7 repelling beads joined by 11 springs

Classical beads a to g move in three dimensions. Each of the springs ab, ae, af, bc, bf, cd, cf, cg, de, df, ef has the energy r²/2, and each of the 21 pairs of beads adds 1/r³, r being their distance. Springs can cross. Enclose the lowest energy E₀.

Bounds are rounded outwards (lower ones down, upper ones up), the best c down, and energies in other dimensions up. Gaps come from the printed bounds.

For any w > 0, 1/r³ ≥ m(w) − wr²/2 with m = (5/2)(w/3)^(3/5), and equality at w = 3/r⁵. Giving each pair a weight w leaves Σ m(w) plus a quadratic form in the positions, with the matrix Ω = L − L(w), where L is the springs' graph Laplacian and L(w) that of the weights. So Ω ⪰ 0 proves E₀ ≥ Σ m(w).

Equal weights. The degrees are 3, 3, 4, 3, 3, 5, 1, and det(λ − L) = λ(λ² − 7λ + 11)(λ⁴ − 15λ³ + 76λ² − 145λ + 77). Its lowest nonzero root, 0.8493, must cover the eigenvalue 7w of L(w), so w = 0.1213 (rounded down) and E₀ ≥ 7.65.

Paths. There are 11, 8, 2 pairs at graph distances D = 1, 2, 3. Try w = c/D⁵. By Cauchy–Schwarz a pair's r² is at most D times the sum of r² along a shortest path, so it loads each spring there by c/D⁴, shared equally among such paths. The loads, divided by c, are
cg: 1 + 3/16 + 2/81 = 1.2122
cf: 1 + 2/16 + 1/81 = 1.1373
bc cd: 1 + 2/16 + (1/2)/81 = 1.1312
ab af de ef: 1 + 1/16 + (1/2)/81 = 1.0687
ae bf df: 1 + 1/16 = 1.0625
Loads up to 1 keep Ω ⪰ 0, so c ≈ 0.825. The unrounded c gives m ≈ 1.1522, 0.1440, 0.0427 and E₀ ≥ 13.91. Testing Ω directly allows c = 0.8741, for 14.40.

Free weights. E is convex in the Gram matrix of the beads, so its minimum in 6 dimensions is easy to find, and its unrounded distances give the best w, here rounded down.
pairs | D | r | w | m
ab de | 1 | 1.300 | 0.807 | 1.13708
ae | 1 | 1.298 | 0.813 | 1.14215
af ef | 1 | 1.247 | 0.993 | 1.28777
bc cd | 1 | 1.327 | 0.728 | 1.06892
bf df | 1 | 1.238 | 1.03 | 1.31634
cf | 1 | 1.269 | 0.911 | 1.22286
cg | 1 | 1.309 | 0.782 | 1.11581
ac ce | 2 | 2.159 | 0.0639 | 0.24829
ad be | 2 | 2.097 | 0.0739 | 0.27093
bd | 2 | 2.085 | 0.0761 | 0.27574
bg dg | 2 | 2.367 | 0.0404 | 0.18858
fg | 2 | 2.539 | 0.0284 | 0.15264
ag eg | 3 | 3.426 | 0.00635 | 0.06213
Ω has the diagonal 0.243, 0.245, 0.723, 0.245, 0.243, 0.015, 0.096, and exact elimination finds only the positive pivots 0.243, 0.09, 0.170, 0.02, 0.002, 0.0005. So E₀ ≥ 15.0692. Weights of 14 digits (<0.01 s) give 15.074855, and with the best of 150 descents in 3D,
15.074855 ≤ E₀ ≤ 15.074856.

Relative to the upper bound, the gap is 49% with equal weights, 7.7% with paths, 4.5% with the best c and under 0.0001% with free weights. The relaxed optimum spans 3 dimensions (numerically), with Σx² = 8.38, 3.02, 0.276 along its principal axes. The best energies found in 1D (25.9502) and in 2D (15.2042) obey the same bound.